Is Seidl's plan optimal for three electrons with a softened Coulomb repulsion?

On a continuous line, the unit cells from x = 0 to 11 have constant densities ρ = A 0.1, B 0.1, C 0.1, D 0.15, E 0.2, F 0.3, G 0.45, H 0.65, J 0.45, K 0.3, L 0.2. Pairs at distance d repel with w = 1/√(d² + 12.25). V is the least mean repulsion of any plan, a joint distribution of the 3 positions with density ρ.

Bounds on V are rounded outwards (lower ones down, upper ones up), and percentages come from the printed numbers. Numbers after “at least” are rounded down, and those after “within” up, as is the constant κ.

With ∫xρ = 20.1 and ∫x²ρ = 153.300, the mean d² of a pair is at most (153.300 − 404.01/3) = 18.63, which would need a fixed centre of mass. As w is falling and convex in d², V ≥ 0.539.

The running totals of ρ are 0.1, 0.2, 0.3, 0.45, 0.65, 0.95, 1.4, 2.05, 2.5, 2.8, 3. Seidl's plan puts particles where they reach t, t + 1 and t + 2, for t uniform in (0, 1), moving linearly through
t | positions | repulsion, at the unrounded positions
0 | 0, 6.11, 7.92 | 0.511
0.05 | 0.5, 6.22, 8 | 0.525
0.1 | 1, 6.33, 8.11 | 0.538
0.2 | 2, 6.56, 8.33 | 0.567
0.3 | 3, 6.78, 8.56 | 0.601
0.4 | 3.67, 7, 8.78 | 0.623
0.45 | 4, 7.08, 8.89 | 0.635
0.5 | 4.25, 7.15, 9 | 0.642
0.65 | 5, 7.38, 9.5 | 0.656
0.8 | 5.5, 7.62, 10 | 0.656
0.95 | 6, 7.85, 10.75 | 0.642
1 | 6.11, 7.92, 11 | 0.635
Integrating over t gives V ≤ 0.6156085. The plan would be optimal if w were convex in d, but w is concave below d ≈ 2.47. The tangent at d = 4.46 stays under w down to 0, and using it on that stretch makes w convex and gives V ≥ 0.5991885. The two differ because neighbours come within 1.78.

A plan on cell centres becomes a continuous one, with the same distances, when all particles slide together across their cells. This one gives V ≤ 0.6162:
probability | cells | d | repulsion, rounded
0.1 | AGJ | 6, 8, 2 | 0.14396 + 0.11452 + 0.24807 = 0.50655
0.1 | BGJ | 5, 7, 2 | 0.16385 + 0.12778 + 0.24807 = 0.53970
0.05 | CHH | 5, 5, 0 | 0.16385 + 0.16385 + 0.28571 = 0.61341
0.05 | CHJ | 5, 6, 1 | 0.16385 + 0.14396 + 0.27472 = 0.58253
0.15 | DHJ | 4, 5, 1 | 0.18814 + 0.16385 + 0.27472 = 0.62671
0.05 | EHJ | 3, 4, 1 | 0.21693 + 0.18814 + 0.27472 = 0.67979
0.15 | EHK | 3, 5, 2 | 0.21693 + 0.16385 + 0.24807 = 0.62885
0.15 | FGK | 1, 4, 3 | 0.27472 + 0.18814 + 0.21693 = 0.67979
0.15 | FHL | 2, 5, 3 | 0.24807 + 0.16385 + 0.21693 = 0.62885
0.05 | GGL | 0, 4, 4 | 0.28571 + 0.18814 + 0.18814 = 0.66199

For a lower bound, take any plan and round each coordinate up or down at random, independently and without bias, to a mesh of spacing h. That adds a variance of h²/6 on average, so if w″ ≤ κ the repulsion rises by at most κh²/6 for each pair, or κh²/2 in all. Here w″ peaks at d² = 18.375, and κ = 0.00473 suffices. Whatever the plan, each cell's weight goes equally to its ends, giving node occupations m. So for any potential u on the nodes, the rounded plan costs at least the mesh bound, Σmu + min(repulsion − Σu), minimized over all their configurations. For h = 1, with an optimal u rounded:
x = 0, 1, 2, 3, 4, 5, 6, 7, 8, 9, 10, 11: m = 0.05, 0.1, 0.1, 0.125, 0.175, 0.25, 0.375, 0.55, 0.55, 0.375, 0.25, 0.1; u = 0, 0.0287, 0.0619, 0.1023, 0.1509, 0.2065, 0.253, 0.2664, 0.2604, 0.2212, 0.1658, 0.1171
Rounded down, Σmu is 0.62060 and the minimum is −0.00986, with particles at 5, 7 and 10.

Finer meshes, with upper bounds from sliding plans across cells of side h (the best of which stands for V in gap/V), give
h | nodes | mesh bound | κh²/2, rounded up | V ≥ | V ≤ | gap/V | time
1 | 12 | 0.6107 | 0.0024 | 0.6083 | 0.6162 | 1.3% | 0.02 s
1/2 | 23 | 0.61239 | 0.00060 | 0.61179 | 0.61399 | 0.36% | 0.01 s
1/4 | 45 | 0.61296 | 0.00015 | 0.61281 | 0.61336 | 0.090% | 0.04 s
1/8 | 89 | 0.613114 | 0.000037 | 0.613077 | 0.613200 | 0.020% | 0.1 s
1/16 | 177 | 0.613143 | 0.000010 | 0.613133 | 0.613168 | 0.0057% | 0.6 s
1/32 | 353 | 0.6131520 | 0.0000024 | 0.6131496 | 0.6131582 | 0.0014% | 4 s

In the finest mesh plan, particles can coincide, and the centre of mass has variance 0.69, against 1.1 in Seidl's. A particle's mean distance to its nearest neighbour, by its cell, is (uncertified)
cell | A | B | C | D | E | F | G | H | J | K | L
Seidl's plan | 5.72 | 4.94 | 4.17 | 3.44 | 2.73 | 2.12 | 1.79 | 1.98 | 1.79 | 2.12 | 2.73
mesh plan | 5.98 | 5.20 | 4.91 | 4.25 | 2.92 | 1.45 | 1.25 | 1.21 | 1.37 | 2.45 | 3.60

The best of these bounds are 0.6131496 ≤ V ≤ 0.6131582, so Seidl's plan is too high by at least 0.39%. Changing the range in w = 1/√(d² + s), and taking the better of the mesh h = 1/16 and the bounds from Seidl's plan:
s | V ≥ | V ≤ | Seidl's plan | which is
1 | 0.9551 | 0.9552 | 0.9552 | optimal, as the tangent at d = 1.28 leaves w unchanged at all its distances
4 | 0.803366 | 0.803415 | 0.803415 | within 0.0061%, but not proved optimal
30.25 | 0.452505 | 0.452519 | 0.456681 | too high by at least 0.91%
110.25 | 0.26699 | 0.26700 | 0.26870 | too high by at least 0.63%